Two particles of charge −1 and one of charge 3 in a parabolic dot, at coupling 0.17

In the 3D continuum and in oscillator units, H = Σ (pᵢ² + rᵢ²)/2 + 0.17Σ qᵢqⱼ/rᵢⱼ, with each pair counted once, q = −1 for two particles and q = 3 for one, and no exchange symmetry imposed. Bound the lowest energy E.

Final and intermediate bounds are rounded outwards (lower ones down, upper ones up). Gaps come from the printed numbers.

1. Hall and Post's identity. Σ pᵢ² = ((Σ pᵢ)² + Σ (pᵢ − pⱼ)²)/3, and the same holds for positions. A pair has r = rᵢⱼ, −i∇ = (pᵢ − pⱼ)/2 and g = (3/2)qᵢqⱼ times the coupling. H is the centre of mass, at 3/2, plus 2/3 of a sum over pairs of h = −∇² + r²/4 + g/r, with g = 0.255 for one −− pair and −0.765 for two +− pairs. Replacing each h by its lowest level bounds E from below. That is an s level, so only s levels count here. At g = 0 the first two are 3/2 and 7/2. In the first, ⟨1/r⟩ = √(2/π), which is between 0.79788 and 0.79789, ⟨r⟩ is twice that, and 1/r has the variance 1 − 2/π < 0.3634.

2. Shared kinetic energy and Bazley. An attraction can take a share t of the kinetic energy, which makes a hydrogen atom at −g²/(4t) and leaves an oscillator scaled by √(1 − t). By Cauchy–Schwarz, a repulsion lifts the lowest level by at least g/⟨r⟩, up to the next s level (Bazley).
g = 0.255: h ≥ 1.5 + min(0.255/(2·0.79789), 2) ≥ 1.65979
g = −0.765: h ≥ 1.5·√0.6 − 0.765²/(4·0.4) ≥ 0.79612
So E ≥ 3/2 + (2/3)·1.65979 + (4/3)·0.79612 ≥ 3.6680.

3. Temple's inequality. In the ground state at g = 0, h has the mean 3/2 + g√(2/π) and the variance g²(1 − 2/π). If the mean is below the second s level, the lowest is at least mean − variance/(second − mean). A repulsion only raises levels, and for an attraction, Weyl's inequality bounds the second s level by the oscillator's second plus the atom's first.
g = 0.255: the second s level is at least 3.5, and the mean is between 1.70346 and 1.70347, so h ≥ 1.70346 − 0.3634·0.255²/(3.5 − 1.70347) ≥ 1.69030.
g = −0.765: the second s level is at least 3.5·√0.73 − 0.765²/(4·0.27) ≥ 2.448, and the mean is between 0.88961 and 0.88962, so h ≥ 0.88961 − 0.3634·0.765²/(2.448 − 0.88962) ≥ 0.75314, and step 2's value stays.
So E ≥ 3/2 + (2/3)·1.69030 + (4/3)·0.79612 ≥ 3.6883.

4. A squeezed Gaussian. Any state's mean energy bounds E from above. Take the ground state without charges, and multiply the variance of each relative (Jacobi) mode by some u, which makes its energy 0.75(u + 1/u). A pair whose variance is multiplied by s has ⟨1/r⟩ = √(2/π)/√s. A like pair has its group's factor. The variance of a +− pair comes from each particle's offset from its group's centre, with the share (n − 1)/(2n) for a group of n, and the rest from the centres' separation. Take u = 0.96 for the mode within the negative charges and 0.8 for the motion of one sign against the other. A +− pair's variance is then multiplied by (1/4)·0.96 + (3/4)·0.8 = 0.84.
The relative oscillators give 0.75·(0.96 + 1/0.96 + 0.8 + 1/0.8) = 3.03875, and the charges 0.17·√(2/π)·(1/√0.96 − 6/√0.84) ≤ −0.74953. So E ≤ 3/2 + 3.03875 − 0.74953 ≤ 3.7893.

Result: 3.6883 ≤ E ≤ 3.7893. Relative to the attraction in the free ground state, 2·0.51·√(2/π) ≈ 0.814, the gaps are 14.9% (shared kinetic energy and Bazley) and 12.4% (Temple). So the charges lower the energy from 9/2.

Second case. H = Σ (pᵢ² + rᵢ²)/2 + 0.22Σ qᵢqⱼ/rᵢⱼ, with each pair counted once, q = −1 for two particles and q = 3 for one, and no exchange symmetry imposed.

1. Hall and Post's identity. H is the centre of mass, at 3/2, plus 2/3 of a sum over pairs of h = −∇² + r²/4 + g/r, with g = 0.33 for one −− pair and −0.99 for two +− pairs.

2. Shared kinetic energy and Bazley.
g = 0.33: h ≥ 1.5 + min(0.33/(2·0.79789), 2) ≥ 1.70679
g = −0.99: h ≥ 1.5·√0.5 − 0.99²/(4·0.5) ≥ 0.57061
So E ≥ 3/2 + (2/3)·1.70679 + (4/3)·0.57061 ≥ 3.3986.

3. Temple's inequality.
g = 0.33: the second s level is at least 3.5, and the mean is between 1.76330 and 1.76331, so h ≥ 1.76330 − 0.3634·0.33²/(3.5 − 1.76331) ≥ 1.74051.
g = −0.99: the second s level is at least 3.5·√0.66 − 0.99²/(4·0.34) ≥ 2.122, and the mean is between 0.71009 and 0.71010, so h ≥ 0.71009 − 0.3634·0.99²/(2.122 − 0.71010) ≥ 0.45782, and step 2's value stays.
So E ≥ 3/2 + (2/3)·1.74051 + (4/3)·0.57061 ≥ 3.4211.

4. A squeezed Gaussian. Take u = 0.95 for the mode within the negative charges and 0.76 for the motion of one sign against the other. A +− pair's variance is then multiplied by (1/4)·0.95 + (3/4)·0.76 = 0.8075.
The relative oscillators give 0.75·(0.95 + 1/0.95 + 0.76 + 1/0.76) ≤ 3.05882, and the charges 0.22·√(2/π)·(1/√0.95 − 6/√0.8075) ≤ −0.99194. So E ≤ 3/2 + 3.05882 − 0.99194 ≤ 3.5669.

Result: 3.4211 ≤ E ≤ 3.5669. Relative to the attraction in the free ground state, 2·0.66·√(2/π) ≈ 1.05, the gaps are 16.0% (shared kinetic energy and Bazley) and 13.9% (Temple). So the charges lower the energy from 9/2.

Third case. H = Σ (pᵢ² + rᵢ²)/2 + 0.31Σ qᵢqⱼ/rᵢⱼ, with each pair counted once, q = −1 for two particles and q = 3 for one, and no exchange symmetry imposed.

1. Hall and Post's identity. H is the centre of mass, at 3/2, plus 2/3 of a sum over pairs of h = −∇² + r²/4 + g/r, with g = 0.465 for one −− pair and −1.395 for two +− pairs.

2. Shared kinetic energy and Bazley.
g = 0.465: h ≥ 1.5 + min(0.465/(2·0.79789), 2) ≥ 1.7913
g = −1.395: h ≥ 1.5·√0.4 − 1.395²/(4·0.6) ≥ 0.1378
So E ≥ 3/2 + (2/3)·1.7913 + (4/3)·0.1378 ≥ 2.877.

3. Temple's inequality.
g = 0.465: the second s level is at least 3.5, and the mean is between 1.8710 and 1.8711, so h ≥ 1.8710 − 0.3634·0.465²/(3.5 − 1.8711) ≥ 1.8227.
g = −1.395: the second s level is at least 3.5·√0.55 − 1.395²/(4·0.45) ≥ 1.514, and the mean is between 0.3869 and 0.3870, so h ≥ 0.3869 − 0.3634·1.395²/(1.514 − 0.3870) ≥ −0.2406, and step 2's value stays.
So E ≥ 3/2 + (2/3)·1.8227 + (4/3)·0.1378 ≥ 2.898.

4. A squeezed Gaussian. Take u = 0.9 for the mode within the negative charges and 0.7 for the motion of one sign against the other. A +− pair's variance is then multiplied by (1/4)·0.9 + (3/4)·0.7 = 0.75.
The relative oscillators give 0.75·(0.9 + 1/0.9 + 0.7 + 1/0.7) ≤ 3.1048, and the charges 0.31·√(2/π)·(1/√0.9 − 6/√0.75) ≤ −1.4529. So E ≤ 3/2 + 3.1048 − 1.4529 ≤ 3.152.

Result: 2.898 ≤ E ≤ 3.152. Relative to the attraction in the free ground state, 2·0.93·√(2/π) ≈ 1.48, the gaps are 18.6% (shared kinetic energy and Bazley) and 17.2% (Temple). So the charges lower the energy from 9/2.